A strict-correlation bound on the ground state of five dipoles hopping on 11 sites of a honeycomb lattice

A finite lattice model has five spin-polarized fermionic dipoles, at most one per site. Along two unit vectors at 60°, the sites are A (1,0), B (3,0), C (4,0), D (1,1), E (2,1), F (4,1), G (0,2), H (2,2), J (3,2), K (0,3), L (1,3):

  A   B C
   D E   F
  G   H J
   K L

The dipolar pair energy 200/r³ is rounded to w = 200, 38, 25, 11, 7, 5, 4 at squared distances r² = 1, 3, 4, 7, 9, 12, 13. With n_i counting the particles on site i, the Hamiltonian is Ĥ = T + W, where W is the total repulsion and T hops with amplitude −t = −50 along the bonds AD, BC, BE, CF, DE, DG, EH, FJ, GK, HJ, HL, KL. E₀ is its lowest eigenvalue.

Bounds are rounded outwards (lower ones down, upper ones up). Gaps come from the printed numbers.

The pair energies are
   B   C   D   E   F   G   H   J   K   L
A 25   7 200  38   4  38  11   5  11   7
B    200  38 200  38  11  38  25   7  11
C         11  38 200   5  25  38   4   7
D            200   7 200  38  11  38  25
E                 25  38 200  38  25  38
F                      4  38 200   5  11
G                         25   7 200  38
H                            200  38 200
J                                 11  38
K                                    200

Upper bounds. Without hopping, the best configuration (list of occupied sites) is ABFGL, with repulsion 25 + 4 + 38 + 7 + 38 + 11 + 11 + 4 + 11 + 38 = 187, so E₀ ≤ 187. A trial vector from diagonalizing 462 states gives E₀ ≤ 3.28, with ⟨n⟩ = A 0.91, B 0.68, C 0.25, D 0.11, E 0.17, F 0.60, G 0.70, H 0.32, J 0.37, K 0.29, L 0.59 (rounding makes them total 4.99). Gaps are relative to the 183.72 that hopping gains.

Lower bounds. For any potential u, Ĥ = (T + Σ u_i n_i) + (W − Σ u_i n_i). The first part describes free fermions, and is at least the sum of its lowest filled levels, which are rounded down here. The second is classical, and is at least its minimum over the 462 configurations.
1. Take u = 0. The filled levels sum to −117.57 − 84.16 − 70.72 − 50.00 − 39.96 = −362.41. The classical minimum is 187, at ABFGL. So E₀ ≥ −175.41 (gap 97%).
2. Take the mean field of the trial occupations, Σ_{j≠i} w_ij ⟨n_j⟩, rounded and shifted: u = (0, 82, 212, 342, 262, 92, 76, 235, 164, 212, 105). The filled levels sum to −8.24 + 37.39 + 46.96 + 66.55 + 80.02 = 222.68. The classical minimum is 414 − 1192 = −778, at CDEJK. So E₀ ≥ −555.32 (gap 304%).
3. Maximize over u, which is Kohn–Sham theory with the strictly correlated functional, and round: u = (0, 45, 42, 73, 95, 41, 31, 95, 47, 11, 50). The filled levels sum to −64.58 − 44.62 − 29.95 − 0.92 + 10.10 = −129.97. The classical minimum is 232 − 212 = 20, at ABFGH (tied with ABFGL, ACEJK, ACEJL, ACGJL, BDFHK and CEGJL). So E₀ ≥ −109.97 (gap 62%).

Before u is rounded, mixtures of the free ground states and of the classical minima share one density, A 0.66, B 0.54, C 0.46, D 0.30, E 0.32, F 0.54, G 0.43, H 0.37, J 0.46, K 0.57, L 0.36 (uncertified; rounding makes them total 5.01). The determinant of the filled levels is itself a trial state, with energy at most 66.4. The gap of 113.25 has two sources: the trial vector lies 47.40 above step 3's sum of levels and 65.85 above its classical minimum. Eight of the vector's likeliest configurations are
configuration | repulsion W | Σu | W − Σu above its minimum | probability
ABFGL | 187 | 167 | 0 | 0.177
ABGJL | 205 | 173 | 12 | 0.111
ABFGH | 232 | 212 | 0 | 0.089
ABFHK | 215 | 192 | 3 | 0.073
ACGJL | 190 | 170 | 0 | 0.061
AEFGL | 241 | 217 | 4 | 0.042
ABFKL | 319 | 147 | 152 | 0.028
ACFGL | 321 | 164 | 137 | 0.022

Changing the hopping, with u optimized anew and each gap relative to that hopping's gain:
t | E₀ ≥, with u = 0 | E₀ ≥, best u | E₀ ≤ | gap
5 | 150.7 | 170.58 | 183.35 | 350%
10 | 114.5 | 145.05 | 173.28 | 206%
50 | −175.5 | −109.97 | 3.28 | 62%
100 | −537.8 | −461.60 | −306.28 | 31%
300 | −1987.4 | −1903.34 | −1710.51 | 10%